Three-index conditions on a few orbitals: GeCl at 3.7 Å, (11e, 8o)

The bond is stretched from 2.19 to 3.7 Å. H is the Coulomb Hamiltonian of 11 electrons in the 8 natural orbitals of a ²B₁ CASSCF/cc-pVDZ solution, with 19 inner orbitals (10 a₁, 1 a₂, 4 b₁, 4 b₂) kept full. This finite model is defined by its integrals in double precision, and its lower bounds say nothing about the continuum.

Orbitals (C2v labels; main atomic weights):
1 (a₁): Cl 3sσ
2 (b₁), 3 (b₂): Cl 3pπ
4 (a₁): Ge 4sσ
5 (a₁): σ; Cl 3p 67%, Ge 4p 33%
6 (b₁): Ge 4pπ
7 (a₁): σ*; Ge 4p 66%, Cl 3p 33%
8 (b₂): Ge 4pπ

The determinant Φ with occupations |22222100⟩ and unpaired spins up lies at −2534.7115 hartree. E is H's lowest doublet eigenvalue, in millihartree (mEh) from there, and −E will be called the correlation energy. On which orbitals must T1 and T2′ be imposed to mend the DQG lower bound?

Energy bounds are rounded outwards (lower ones down, upper ones up). The gaps and percentages that follow come from the printed numbers.

⟨H⟩ is linear in the one- and two-electron density matrices (the moments), so its minimum under conditions that every state obeys is a lower bound, here certified in interval arithmetic. The minimizing moments are called the optimum. With annihilators a, occupations n = a†a and their total N, ⟨B†B⟩ ≥ 0 for any linear combination B of monomials aa (D), a†a† (Q) or a†a (G). For aaa (T1) or a†aa (T2), the three-electron terms cancel in ⟨B†B + BB†⟩ ≥ 0. T2′ is ⟨B†B + CC†⟩ ≥ 0, where C is of type a†aa and B adds single annihilators to it. With S_z = S = 1/2, the sum rules are ⟨X(N↑ − 6)⟩ = ⟨X(N↓ − 5)⟩ = ⟨XS₊⟩ = 0 for X = 1 or a†a.

Full CI (252 ²B₁ functions) gives a state Ψ with the leading weights |22222100⟩ 0.783, |22220120⟩ 0.130, |22221110⟩ 0.059, |22202102⟩ 0.013, |22121111⟩ 0.0043, |22200122⟩ 0.0023 and occupations 2.000, 1.998, 1.993, 1.963, 1.664, 1.002, 0.339, 0.042. Ψ proves E ≤ −72.1878 and is numerically exact, so a lower bound's gap to that is its own slack. DQG gives E ≥ −74.33 in 0.9 s, a gap of 2.1422 mEh, or 3.0% of the correlation energy.

Restricted to k orbitals, T1 and T2′ are matrices with one row for each operator, or C(2k,3) + 2k C(2k,2) + 2k rows. The DQG optimum, with (uncertified) occupations 2.000, 1.997, 1.981, 1.955, 1.652, 1.002, 0.356, 0.056, violates them by over 10⁻⁵ on 7 of the 28 pairs, 34 of the 56 triples and 61 of the 70 quadruples of orbitals. An eigenvalue is the least value of a condition's mean square over B with coefficients of norm 1. Each line below adds the conditions on one of the most violated sets to DQG, or on all sets of a size at once, as separate matrices.
orbitals | rows | lowest eigenvalue | E ≥ | DQG gap closed
{4,6} | 32 | −0.0054 | −74.23 | 4.7%
{4,7} | 32 | −0.0047 | −74.28 | 2.3%
{4,5,7} | 116 | −0.010 | −73.461 | 41%
{4,5,6} | 116 | −0.0083 | −73.894 | 20%
{4,6,7} | 116 | −0.0081 | −74.007 | 15%
{4,5,7,8} | 288 | −0.014 | −72.869 | 68%
{4,5,6,7} | 288 | −0.012 | −73.312 | 48%
{1,4,5,7} | 288 | −0.010 | −73.400 | 43%
{2,4,5,7} | 288 | −0.010 | −73.430 | 42%
all pairs | 896 | – | −74.015 | 15%
all triples | 6496 | – | −73.102 | 57%

Now grow the best of those quadruples, 4 [Ge 4sσ], 5 [σ], 7 [σ*] and 8 [Ge 4pπ], by adding each time the orbital that exposes the lowest eigenvalue. The DQG optimum violates T1 on the set. Take B₁ = a₈↓a₅↓a₄↑ and B₂ = a₈↓a₇↑a₄↓ (braces are anticommutators).
rounded mean of | Ψ | DQG
{B₁†, B₁} = n₄↑n₅↓n₈↓ + (1−n₄↑)(1−n₅↓)(1−n₈↓) = 1 − n₄↑ − n₅↓ − n₈↓ + n₄↑n₅↓ + n₄↑n₈↓ + n₅↓n₈↓ | 0.0017 | 0.0098
{B₂†, B₂} = n₄↓n₇↑n₈↓ + (1−n₄↓)(1−n₇↑)(1−n₈↓) | 0.0020 | 0.0010
{B₁†, B₂} = [n₈↓ + (1−n₈↓)]a†₄↑a†₅↓a₇↑a₄↓ = a†₄↑a†₅↓a₇↑a₄↓ | −0.0001 | −0.0076
In the last column the cross term's size exceeds the Cauchy–Schwarz limit √(0.0098×0.0010) = 0.0031. For B = B₁ + B₂, ⟨B†B + BB†⟩ = 0.0098 + 0.0010 − 2×0.0076 = −0.0044, against 0.0035 in Ψ.
The DQG optimum violates T2′ on the set. For B = a†₅↓a₈↓a₄↑, {B†, B} = n₄↑(1−n₅↓)n₈↓ + (1−n₄↑)n₅↓(1−n₈↓) = n₅↓ − n₄↑n₅↓ + n₄↑n₈↓ − n₅↓n₈↓ has the mean 0.003 in Ψ, but −0.005 in that optimum. With 288 rows on {4,5,7,8} (1.2 s), E ≥ −72.869: 68% of the DQG gap is closed.

Adding orbital 1, 2, 3 or 6 would expose an eigenvalue of −0.00099, −0.0011, −0.0044 or −0.0030, so 3 [Cl 3pπ] is next. The previous optimum violates T1 on the enlarged set. Take B₁ = a₄↓a₄↑a₃↓, B₂ = a₈↓a₈↑a₃↓ and B₃ = a₈↓a₇↑a₄↓.
rounded mean of | Ψ | optimum
{B₁†, B₁} = n₃↓n₄↑n₄↓ + (1−n₃↓)(1−n₄↑)(1−n₄↓) = 1 − n₃↓ − n₄↑ − n₄↓ + n₃↓n₄↑ + n₃↓n₄↓ + n₄↑n₄↓ | 0.9780 | 0.9799
{B₂†, B₂} = n₃↓n₈↑n₈↓ + (1−n₃↓)(1−n₈↑)(1−n₈↓) | 0.0174 | 0.0164
{B₃†, B₃} = n₄↓n₇↑n₈↓ + (1−n₄↓)(1−n₇↑)(1−n₈↓) | 0.0020 | 0.0014
{B₁†, B₂} = [n₃↓ + (1−n₃↓)]a†₄↑a†₄↓a₈↓a₈↑ = a†₄↑a†₄↓a₈↓a₈↑ | −0.1261 | −0.1267
{B₁†, B₃} = [n₄↓ + (1−n₄↓)]a†₃↓a†₄↑a₈↓a₇↑ = a†₃↓a†₄↑a₈↓a₇↑ | 0.0012 | −0.0002
{B₂†, B₃} = [n₈↓ + (1−n₈↓)]a†₃↓a†₈↑a₇↑a₄↓ = a†₃↓a†₈↑a₇↑a₄↓ | −0.0012 | −0.0017
For B = B₁ + 7B₂ + 5B₃, the last column gives ⟨B†B + BB†⟩ = 0.9799 + 49×0.0164 + 25×0.0014 − 14×0.1267 − 10×0.0002 − 70×0.0017 = −0.0763, against 0.0432 in Ψ.
The previous optimum violates T2′ on the enlarged set. Take B₁ = a†₈↑a₄↓a₃↓ and B₂ = a†₄↑a₈↓a₃↓.
rounded mean of | Ψ | optimum
{B₁†, B₁} = n₃↓n₄↓(1−n₈↑) + (1−n₃↓)(1−n₄↓)n₈↑ = n₈↑ + n₃↓n₄↓ − n₃↓n₈↑ − n₄↓n₈↑ | 0.9738 | 0.9723
{B₂†, B₂} = n₃↓(1−n₄↑)n₈↓ + (1−n₃↓)n₄↑(1−n₈↓) | 0.0170 | 0.0153
{B₁†, B₂} = −[n₃↓ + (1−n₃↓)]a†₄↑a†₄↓a₈↓a₈↑ = −a†₄↑a†₄↓a₈↓a₈↑ | 0.1261 | 0.1267
In the last column the cross term's size exceeds the Cauchy–Schwarz limit √(0.9723×0.0153) = 0.1220. For B = B₁ − 7B₂, ⟨B†B + BB†⟩ = 0.9723 + 49×0.0153 − 14×0.1267 = −0.0518, against 0.0414 in Ψ. With 580 rows on {3,4,5,7,8} (1.9 s), E ≥ −72.688: 77% of the DQG gap is closed.

Adding orbital 1, 2 or 6 would expose an eigenvalue of −0.00036, −0.0021 or −0.0022, so 6 [Ge 4pπ] is next. The previous optimum violates T1 on the enlarged set. For B = a₈↓a₆↓a₆↑, {B†, B} = n₆↑n₆↓n₈↓ + (1−n₆↑)(1−n₆↓)(1−n₈↓) = 1 − n₆↑ − n₆↓ − n₈↓ + n₆↑n₆↓ + n₆↑n₈↓ + n₆↓n₈↓ has the mean 0.0001 in Ψ, but −0.0003 in that optimum.
The previous optimum violates T2′ on the enlarged set. Take B₁ = a†₄↑a₆↑a₅↓ and B₂ = a†₄↑a₆↑a₄↓.
rounded mean of | Ψ | optimum
{B₁†, B₁} = (1−n₄↑)n₅↓n₆↑ + n₄↑(1−n₅↓)(1−n₆↑) = n₄↑ − n₄↑n₅↓ − n₄↑n₆↑ + n₅↓n₆↑ | 0.05445 | 0.05463
{B₂†, B₂} = (1−n₄↑)n₄↓n₆↑ + n₄↑(1−n₄↓)(1−n₆↑) | 0.00068 | 0.00017
{B₁†, B₂} = [(1−n₄↑)n₆↑ − n₄↑(1−n₆↑)]a†₅↓a₄↓ = −(n₄↑ − n₆↑)a†₅↓a₄↓ | 0.00415 | 0.00461
In the last column the cross term's size exceeds the Cauchy–Schwarz limit √(0.05463×0.00017) = 0.00305. For B = B₁ − 9B₂, ⟨B†B + BB†⟩ = 0.05463 + 81×0.00017 − 18×0.00461 = −0.01458, against 0.03483 in Ψ. With 1,024 rows on {3,4,5,6,7,8} (2.3 s), E ≥ −72.470: 87% of the DQG gap is closed.

Adding orbital 1 or 2 would expose an eigenvalue of −0.00039 or −0.0014, so 2 [Cl 3pπ] is next. With 1,652 rows on {2,3,4,5,6,7,8} (5.1 s), E ≥ −72.2764: 96% of the DQG gap is closed.

Orbital 1 [Cl 3sσ] comes last. With 2,496 rows on {1,2,3,4,5,6,7,8} (11 s), E ≥ −72.1978: 99.5% of the DQG gap is closed, and 0.0100 mEh (0.014% of the correlation energy) is left.

So 4 of the 8 orbitals, with 12% of the rows, bring 69% of what all 8 gain.